Consistent marginals for the spin-½ Heisenberg polyacene strip

Each cell n ∈ ℤ has spins aₙ, bₙ, cₙ and dₙ of length ½ (ħ = 1), and

H = Σₙ [aₙ·cₙ + bₙ·dₙ + cₙ·aₙ₊₁ + dₙ·bₙ₊₁ + 0.5 aₙ·bₙ].

Bound the ground-state energy per cell, e, by requiring a cluster's density matrix to look translation invariant.

Gaps and percentages come from the printed, rounded numbers.

On the consecutive sites a₁, b₁, c₁, d₁, a₂, b₂, c₂, d₂ (written a₁…d₂), sharing each term equally among its copies gives

K = (1/2) (a₁·c₁ + a₂·c₂ + b₁·d₁ + b₂·d₂) + c₁·a₂ + d₁·b₂ + (1/4) (a₁·b₁ + a₂·b₂),

whose translates add up to H. The lowest sectors of K begin at −2.04995 for total spin 0 (14 multiplets), −1.933 for 1 (28) and −1.572 for 2 (20). So e ≥ −2.0500 (bounds are verified and rounded outwards). Averaged over translations, the true state has the same reduced density matrix (marginal) on a₁…d₁ and a₂…d₂, and minimizing ⟨K⟩ under that condition raises the bound to −2.0259. To see what matters, each row below requires one more operator to have the same mean on all its copies in the cluster. Each was picked for its gain and simplicity, from up to 13 tried at that step.

operator | copies' means in the previous optimal density matrix | e ≥ | part of the full gain so far
aₙ·bₙ | −0.31, −0.11 | −2.0320 | 75%
cₙ·dₙ | −0.07, −0.18 | −2.0259 | 100%

The multipliers of these conditions add terms that cancel between translates. Rounded, they give the certificate

K′ = 0.5 a₁·c₁ + 0.5 a₂·c₂ + 0.5 b₁·d₁ + 0.5 b₂·d₂ + c₁·a₂ + d₁·b₂ + 0.1 a₁·b₁ + 0.4 a₂·b₂ + 0.1 c₁·d₁ − 0.1 c₂·d₂.

The lowest sectors of K′ begin at −2.0261 for total spin 0, −1.896 for 1 and −1.645 for 2. So e ≥ −2.0261. The last row's −2.0259 uses the multipliers before rounding, in a separate certificate.

Matrix-product states of bond dimension χ give e ≤ −1.459 (χ = 2), −1.783 (χ = 4), −1.810 (χ = 8), −1.824 (χ = 16) and −1.827 (χ = 32). The best product state found has −1.125, so the correlation energy is about 0.702. The table's three lower bounds impose no condition, equal means for the terms of H, and equal marginals. The gap from the third to −1.827 is given relative to the correlation energy.

best cluster tried of each length | states | no condition | terms of H | marginals | gap | time
b₁…c₂ | 64 | −2.059 | −2.059 | −2.056 | 33% | 0.04 s
b₁…d₂ | 128 | −2.030 | −2.028 | −2.027 | 28% | 0.04 s
a₁…d₂ | 256 | −2.0500 | −2.026 | −2.0259 | 28% | 0.1 s
c₁…c₃ | 512 | −1.998 | −1.969 | −1.963 | 19% | 0.09 s
c₁…d₃ | 1024 | −1.983 | −1.927 | −1.904 | 11% | 0.2 s
a₁…c₃ | 2048 | −1.987 | −1.913 | −1.903 | 11% | 1 s
a₁…d₃ | 4096 | −1.966 | −1.906 | −1.903 | 11% | 5 s

Hence −1.903 ≤ e ≤ −1.827. The lower bound comes from the marginals on a₁…c₃, by a separate certificate that is not printed. On a₁…d₃, operators outside H close 4% of the gap left at −1.906.

uncertified mean | optimum on 8 spins | on 12 | trial state
aₙ·cₙ | −0.493 | −0.458 | −0.432
bₙ·dₙ | −0.493 | −0.458 | −0.433
cₙ·aₙ₊₁ | −0.493 | −0.458 | −0.433
dₙ·bₙ₊₁ | −0.493 | −0.458 | −0.432
aₙ·bₙ | −0.108 | −0.140 | −0.194
cₙ·dₙ | −0.092 | −0.114 | −0.154

The optimum has entropy under 0.01 bits on a₁…d₂ but 2.37 on a₁…d₁, a drop that no translation-invariant state can have. On a₁…d₃ the drop is 2.5 bits.

With coefficient g on O = aₙ·bₙ, equal marginals within a₁…c₃ and freshly optimized trial states with χ ≤ 16 give:

g | e ≥ | e ≤ | product state | gap | ⟨O⟩ at the optimum | in the trial state
0.25 | −1.877 | −1.784 | −1.062 | 13% | −0.067 | −0.119
0.5 | −1.903 | −1.824 | −1.125 | 11% | −0.140 | −0.197
0.75 | −1.947 | −1.881 | −1.188 | 9.5% | −0.215 | −0.260
1 | −2.009 | −1.953 | −1.250 | 8.0% | −0.280 | −0.313
1.5 | −2.176 | −2.132 | −1.375 | 5.8% | −0.382 | −0.403